Casimir bounds for spins 3/2 on an open chain of 14

All 14 sites have spin s = 3/2. H = Σ J Sᵢ·Sⱼ over 13 bonds:
J = 1 on 1–2, 2–3, 3–4, 4–5, 5–6, 6–7, 7–8, 8–9, 9–10, 10–11, 11–12, 12–13, 13–14
Bound E₀, the lowest of its 2.7×10⁸ energies, by splitting H into solvable pieces.

Bounds are rounded outwards (lower ones down, upper ones up). Gaps, the slack and its shares come from the printed numbers.

If H is a sum of pieces, E₀ is at least the sum of their lowest eigenvalues. S(A) sums the spins on the sites A, so S(A)² = Σ s(s+1) + 2Σ Sᵢ·Sⱼ. Two such spins of sizes a and b, coupled to c (written a ⊗ b → c), have S(A)·S(B) = [c(c+1) − a(a+1) − b(b+1)]/2. Images are under (1 14)(2 13)(3 12)(4 11)(5 10)(6 9)(7 8).

Minimizing each bond, E₀ ≥ −13×(3/2)×(3/2 + 1) = −48.75. That would need S₂·S(1,3) = −2×3.75 = −7.5, below its minimum −6.

A star is a site with some of its neighbours. A linear program shares the couplings among stars:
  S₂·S(1,3) ≥ −(3/2)×(3 + 1) = −6; likewise S₁₃·S(12,14)
  S₄·S(3,5) ≥ −(3/2)×(3 + 1) = −6; likewise S₁₁·S(10,12)
  S₆·S(5,7) ≥ −(3/2)×(3 + 1) = −6; likewise S₉·S(8,10)
  S₇·S₈ ≥ −(3/2)×(3/2 + 1) = −3.75
So E₀ ≥ −2×6 − 2×6 − 2×6 − 3.75 = −39.75.

Any state's mean energy bounds E₀ from above. A collinear state with 2, 4, 6, 8, 10, 12, 14 down satisfies every bond and gives −13×2.25 = −29.25. In a coupled state Sᵢ acts as gᵢS(A) (projection theorem), with g = 1 at first. Joining A to B adds the energy K times the product S(A)·S(B), where K = Σ J gᵢgⱼ over the bonds between them:
  Align S(1,3) to 3: g = 1/2.
  Align S(12,14) to 3: g = 1/2.
  S(1,3) with S₂, 3 ⊗ 3/2 → 3/2: product (3.75 − 12 − 3.75)/2 = −6, K = 2×1×(1/2) = 1, energy −6; g scales by (12 − 6)/3.75 = 8/5 and −3/5.
  S(1,2,3) with S₅, 3/2 ⊗ 3/2 → 3: product (12 − 3.75 − 3.75)/2 = 2.25, K = 0, energy 0; g scales by 1/2 and 1/2.
  S(1,2,3,5) with S₄, 3 ⊗ 3/2 → 3/2: product (3.75 − 12 − 3.75)/2 = −6, K = 1×(2/5) + 1×(1/2) = 0.9, energy −5.4; g scales by (12 − 6)/3.75 = 8/5 and −3/5.
  S(1…5) with S₇, 3/2 ⊗ 3/2 → 3: product (12 − 3.75 − 3.75)/2 = 2.25, K = 0, energy 0; g scales by 1/2 and 1/2.
  S(12,14) with S₁₃, 3 ⊗ 3/2 → 3/2: product (3.75 − 12 − 3.75)/2 = −6, K = 2×1×(1/2) = 1, energy −6; g scales by (12 − 6)/3.75 = 8/5 and −3/5.
  S(1…5,7) with S₆, 3 ⊗ 3/2 → 3/2: product (3.75 − 12 − 3.75)/2 = −6, K = 1×(2/5) + 1×(1/2) = 0.9, energy −5.4; g scales by (12 − 6)/3.75 = 8/5 and −3/5.
  S(1…7) with S₉, 3/2 ⊗ 3/2 → 3: product (12 − 3.75 − 3.75)/2 = 2.25, K = 0, energy 0; g scales by 1/2 and 1/2.
  S(1…7,9) with S₈, 3 ⊗ 3/2 → 3/2: product (3.75 − 12 − 3.75)/2 = −6, K = 1×(2/5) + 1×(1/2) = 0.9, energy −5.4; g scales by (12 − 6)/3.75 = 8/5 and −3/5.
  S₁₀ with S(12,13,14), 3/2 ⊗ 3/2 → 3: product (12 − 3.75 − 3.75)/2 = 2.25, K = 0, energy 0; g scales by 1/2 and 1/2.
  S(10,12,13,14) with S₁₁, 3 ⊗ 3/2 → 3/2: product (3.75 − 12 − 3.75)/2 = −6, K = 1×(1/2) + 1×(2/5) = 0.9, energy −5.4; g scales by (12 − 6)/3.75 = 8/5 and −3/5.
  S(1…9) with S(10…14), 3/2 ⊗ 3/2 → 0: product (0 − 3.75 − 3.75)/2 = −3.75, K = 1×(4/5)×(4/5) = 0.64, energy −2.4.
So E₀ ≤ −2×6 − 4×5.4 − 2.4 = −36, with S = 0.

method | certified E₀ | relative gap to −37.291
13 bonds | ≥ −48.750 | 31%
+ 12 stars | ≥ −39.750 | 6.6%
+ mixtures of S(A)², S(B)², S(A)·S(B) on pairs, ≤ 6 connected sites, stars or bicliques (0.1 s) | ≥ −39.750 | 6.6%
SDP, ⟨O†O⟩ ≥ 0 for O linear in the spins (49 moments, <0.1 s) | ≥ −48.751 | 31%
SDP, O quadratic (2177 moments, 6 s) | ≥ −37.539 | 0.67%
collinear | ≤ −29.250 | 22%
coupled | ≤ −36.000 | 3.5%
matrix-product state (80 multiplets kept, S = 0, 2 s) | ≤ −37.291 | 0

Uncertified ⟨Sᵢ·Sⱼ⟩, averaged over images, in the matrix-product state (coupled state in brackets): −3.18 (−3.00) on 1–2, −2.69 (−3.00) on 2–3, −2.90 (−2.40) on 3–4, −2.78 (−3.00) on 4–5, −2.87 (−2.40) on 5–6, −2.80 (−3.00) on 6–7, −2.86 (−2.40) on 7–8. The last split's slack, −37.291 + 39.75 = 2.459, divides among its pieces by how far their means in that state (from unrounded correlations) exceed their minima:
piece | mean | minimum | share with images
S₇·S₈ | −2.86 | −3.75 | 36%
S₆·S(5,7) | −5.666 | −6 | 27%
S₄·S(3,5) | −5.68 | −6 | 26%
S₂·S(1,3) | −5.866 | −6 | 11%